Enclosing the natural occupation numbers of BS⁺

BS⁺ has a bond of 1.58 Å, with z pointing from B to S. Ĥ is the Coulomb Hamiltonian of 8 electrons (12 more are frozen) in 8 orbitals: 5σ² 6σ² 2π⁴ of Hartree–Fock (RHF) in cc-pVTZ, and the 4 virtual combinations closest to the STO-3G space. Its rounded integrals define a finite-basis problem, not the continuum one. Energies are in mEh, with totals counted from E(RHF) = −421.765 Eh. The Fock levels are 5σ −1271 (68% on S), 6σ −835 (71% on S), 2π −697 (67% on S), 7σ −340 (87% on B), 3π −122 (67% on B) and 8σ 369 (52% on B). Percentages are uncertified weights of orbitals on atoms and, below, of vectors in excitations i → a of the RHF determinant (only the largest are listed).

ψ is the lowest of 492 ¹A₁ states (in C₂v), and n₁ ≥ … ≥ n₈ are the eigenvalues of its spin-summed one-electron density matrix. Given sharp floors L under its energy and β under the next level, bound them from the energies E and occupations of trial states φ: configuration interaction truncated by excitation rank. Bounds are rounded outwards. Widths are taken from the printed bounds; other table entries, intermediate steps and diagnostics use unrounded values.

As an exception, sums of occupations come from their rounded bounds. The margin (±) from Weyl's inequality is rounded up.

The second ¹A₁ level (72% 6σ → 7σ), rounded down, is β = 63. A verified Cholesky factorization of Ĥ − β plus a rank-one term proves that only ψ lies below it (this step needs the whole matrix, and is not timed below). A converged Temple bound gives L ≈ −107.171. By Eckart, the angle between φ and ψ has sin²θ ≤ (E − L)/(β − L). Half of any orbital's occupation is a probability, sin²α, and no measurement separates two states by more than their angle, so α moves by at most θ. By min–max this holds for each n_k.

CISDTQ lies 1.0619 above L, so θ ≤ arcsin √(1.0619/170.171) ≈ 0.07908. Its n₅ = 0.0709 has α = 0.1894, so ψ's lies between 2 sin²(0.1894 − θ) and 2 sin²(0.1894 + θ), in [0.024, 0.141]. Its n₄ = 1.9243 has α = 1.3750, so ψ's lies between 2 sin²(1.3750 − θ) and 2 sin²(1.3750 + θ), in [1.852, 1.973]. Weyl's inequality with the trace distance gives only n₅ = 0.0709 ± 0.158, which does not even prove it positive. The last column divides by the uncertified true n₅ = 0.0746.
φ | dimension | ms to find φ | E − L | θ ≤ | true θ (uncertified) | n₄ of φ | of ψ | n₅ of φ | of ψ | width/n₅
RHF | 1 | <0.1 | 107 | 0.917 | 0.35 | 2 | [0.740, 2] | 0 | [0, 1.260] | 17
CISD | 51 | 0.3 | 11.4 | 0.262 | 0.093 | 1.9464 | [1.658, 2] | 0.0533 | [0, 0.342] | 4.6
CISDT | 159 | 2 | 6.94 | 0.204 | 0.072 | 1.9340 | [1.716, 2] | 0.0612 | [0, 0.274] | 3.7
CISDTQ | 333 | 5 | 1.06 | 0.0791 | 0.024 | 1.9243 | [1.852, 1.973] | 0.0709 | [0.024, 0.141] | 1.6
CISDTQ5 | 441 | 9 | 0.0662 | 0.0198 | 0.0047 | 1.9210 | [1.904, 1.936] | 0.0744 | [0.060, 0.091] | 0.42
CISDTQ56 | 485 | 12 | 0.00575 | 0.00582 | 0.0012 | 1.9207 | [1.9161, 1.9253] | 0.0746 | [0.0702, 0.0791] | 0.12

With CISDTQ56's θ ≤ 0.00582:
occupation | φ's natural orbital | in φ | α | in ψ
n₁ | 96% 5σ | 1.9929 | 1.5112 | [1.9914, 1.9943]
n₂, n₃ | 100% 2π | 1.9298 | 1.3823 | [1.9254, 1.9341]
n₄ | 96% 6σ | 1.9207 | 1.3704 | [1.9161, 1.9253]
n₅ | 88% 7σ | 0.0746 | 0.1944 | [0.0702, 0.0791]
n₆, n₇ | 100% 3π | 0.0722 | 0.1911 | [0.0678, 0.0766]
n₈ | 88% 8σ | 0.0078 | 0.0626 | [0.0064, 0.0094]

The weak occupations, from n₅ on, add up to [0.212, 0.242], while 8 less the others gives [0.212, 0.242]. Between 0.02 and 1.98, a common rule for choosing active orbitals, lie n₂ to n₇, and provably no others. Lowering L by 0.1 would widen n₅ to [0.056, 0.095], by 1 to [0.027, 0.144] and by 10 to [0, 0.351].

Varying B–S, with new orbitals, CISDTQ56 gives:
B–S | E − L | β − L | θ ≤ | n₄ of φ | of ψ | n₅ of φ | of ψ
1.40 Å | 0.00226 | 173 | 0.00362 | 1.9458 (2π) | [1.9434, 1.9482] | 0.0559 (3π) | [0.0535, 0.0584]
1.58 Å | 0.00575 | 170 | 0.00582 | 1.9207 (6σ) | [1.9161, 1.9253] | 0.0746 (7σ) | [0.0702, 0.0791]
1.80 Å | 0.00884 | 147 | 0.00776 | 1.8785 (6σ) | [1.871, 1.886] | 0.1137 (7σ) | [0.106, 0.122]
2.10 Å | 0.00410 | 54 | 0.00871 | 1.8288 (6σ) | [1.818, 1.839] | 0.1698 (7σ) | [0.160, 0.180]
2.50 Å | 0.000369 | 12 | 0.00562 | 1.8176 (2π) | [1.811, 1.825] | 0.3604 (7σ) | [0.351, 0.370]

So n₅ rises at each step from 1.40 Å to 2.50 Å.